Certified bond orders and spin correlations of a C₁₂H₁₂ hydrocarbon with one hexagon in the Pariser–Parr–Pople model

The molecule is C₁₂H₁₂, with the SMILES C=CC(=C)C(=C)c1ccccc1. Its 12 carbons, numbered in that order, have one π orbital each, and the 12 bonds are 1–2–3–4, 5–6, 7–8–9–10–11–12, 3–5, 5–7 and 7–12. The Hamiltonian is H = −t Σ hᵢⱼ + U Σ nᵢ↑nᵢ↓ + Σ Vᵢⱼ(nᵢ − 1)(nⱼ − 1), where hᵢⱼ = Σσ (c†ᵢσ cⱼσ + h.c.) hops along a bond. Here t = 2.4 eV and U = 11.26 eV. The geometry is idealized as flat, with bonds of 1.4 Å, regular rings, radial bonds from the rings and 120° angles in the chains; 1–2–3–5, 2–3–5–7 and 3–5–7–8 are trans. The last sum has each pair of atoms once. At r Å apart, Vᵢⱼ is Ohno's form U/√(1 + (Ur/14.4)²) rounded to 0.01 eV, which at the shortest distances gives 7.59 eV at 1.40 Å, 5.25 eV at 2.425 Å and 4.68 eV at 2.80 Å.

Consider the lowest state of this finite lattice model with 12 π electrons and total spin S = Sᶻ = 0, or the equal mixture if there are several. We bound its expectation values of 12 local operators X, such as h₁₂, n₄↑n₄↓ and S₁·S₂. A bond's order is ⟨hᵢⱼ⟩/2.

Bounds are rounded outwards (lower ones down, upper ones up, after a tiny safety margin that can shift even round values). Ratios and percentages come from the printed numbers.

The Hückel levels are ±5.433, ±4.435, ±3.070, ±2.400, ±1.837 and ±1.172 eV, so 12 free electrons close a shell below a gap of 2.344 eV. Atom by atom, the frontier orbitals are (0.36, 0.18, −0.28, −0.57, 0.25, 0.52, −0.12, −0.16, 0.04, 0.18, 0.04, −0.16) at −1.172 eV and (0.36, −0.18, −0.28, 0.57, −0.25, 0.52, −0.12, 0.16, 0.04, −0.18, 0.04, 0.16) at 1.172 eV. A Lanczos vector of spin 0 over 853,776 determinants shows that the lowest singlet has ⟨H⟩ ≤ −26.4203 eV, against −24.5569 eV for the best determinant found, a correlation energy of 1.8634 eV. So that singlet's ⟨X⟩ lies between the least and greatest values over all moments that obey its ceiling on ⟨H⟩, make ⟨A†B⟩ a positive semidefinite matrix, and have ⟨A†Z⟩ = 0 for Z = Σnᵢ − 12 and the total Sᶻ and S⁺. They are also invariant under spin rotations and particle–hole conjugation. A and B run over 1, cᵢσ, nᵢ, nᵢ↑nᵢ↓, cᵢ↑cᵢ↓ and the spins Sᵢ and the families below, together with adjoints, spin-rotated images and i ↔ j.

level | added | moments | ⟨H⟩ ≥ | room under the ceiling | room/correlation energy | seconds for all X
1 | nᵢ↓cᵢ↑ on the 12 atoms | 408 | −31.0837 | 4.6634 | 250% | 4.3
2 | c†ᵢσ cⱼσ′ and cᵢσ cⱼσ′ on the 12 bonds | 879 | −27.6526 | 1.2323 | 66% | 21
3 | Sᶻᵢcⱼ↑ + S⁻ᵢcⱼ↓ on the 12 bonds; nᵢcⱼ↑ on the 12 bonds | 1767 | −26.9667 | 0.5464 | 29% | 100
4 | stationarity conditions, ⟨[H, A†B]⟩ = 0, true of any eigenstate, for A and B of the form cᵢ↑ or nᵢ↓cᵢ↑ | 1899 | −26.9667 | 0.5464 | 29% | 140

Each end of each interval on ⟨X⟩ has its own verified certificate.

X | free electrons | level 1 | level 2 | level 3 | level 4 | trial state
h₁₂ | 1.813 | [−0.71, 2.01] | [0.71, 2.00] | [1.125, 1.971] | [1.125, 1.971] | 1.731
h₂₃ | 0.825 | [−0.97, 1.99] | [−0.09, 1.62] | [0.167, 1.329] | [0.167, 1.329] | 0.717
h₃₄ | 1.650 | [−0.85, 2.01] | [0.53, 1.97] | [0.949, 1.902] | [0.949, 1.902] | 1.606
h₃₅ | 0.756 | [−0.97, 1.95] | [−0.07, 1.56] | [0.152, 1.276] | [0.152, 1.276] | 0.663
h₅₆ | 1.680 | [−0.81, 2.01] | [0.54, 1.97] | [0.968, 1.905] | [0.968, 1.905] | 1.636
h₅₇ | 0.752 | [−0.97, 1.94] | [−0.06, 1.53] | [0.157, 1.244] | [0.157, 1.244] | 0.639
h₁₂ − h₅₇ | 1.061 | [−1.81, 2.82] | [−0.33, 1.87] | [0.225, 1.651] | [0.225, 1.651] | 1.092
n₄↑n₄↓ | 0.250 | [−0.01, 0.51] | [0.01, 0.36] | [0.048, 0.286] | [0.048, 0.286] | 0.153
n₇↑n₇↓ | 0.250 | [0.00, 0.49] | [0.06, 0.39] | [0.113, 0.325] | [0.113, 0.325] | 0.211
S₁·S₂ | −0.308 | [−0.75, 0.75] | [−0.67, −0.07] | [−0.603, −0.218] | [−0.603, −0.218] | −0.439
S₂·S₄ | 0.000 | [−0.74, 0.74] | [−0.34, 0.45] | [−0.211, 0.334] | [−0.211, 0.334] | 0.047
S₅·S₇ | −0.053 | [−0.70, 0.70] | [−0.45, 0.23] | [−0.280, 0.082] | [−0.280, 0.082] | −0.058

Level 3 proves that bond 1–2 has a higher order than 5–7. No level proves that the interaction lowers ⟨n₄↑n₄↓⟩, that the interaction lowers ⟨S₁·S₂⟩, that the spins on atoms 2 and 4 are ferromagnetically correlated or that the interaction lowers ⟨n₇↑n₇↓⟩, as in the trial state. Subtracting level 4's intervals of h₁₂ and h₅₇ would give [−0.119, 1.814], 1.36 times as wide as bounding the difference itself. Stationarity narrows no interval at these digits.

A worse trial state raises the ceiling. At level 3 the interval for h₅₇ then grows like this:

ceiling raised by | room | interval | width/√room
0 | 0.5464 | [0.157, 1.244] | 1.5
0.5 | 1.0464 | [−0.065, 1.424] | 1.5
2 | 2.5464 | [−0.516, 1.733] | 1.4
8 | 8.5464 | [−1.503, 2.001] | 1.2

From the first row to the third, the width goes as the room to the power 0.47, near the ½ expected if the least energy at fixed ⟨X⟩ is quadratic in ⟨X⟩.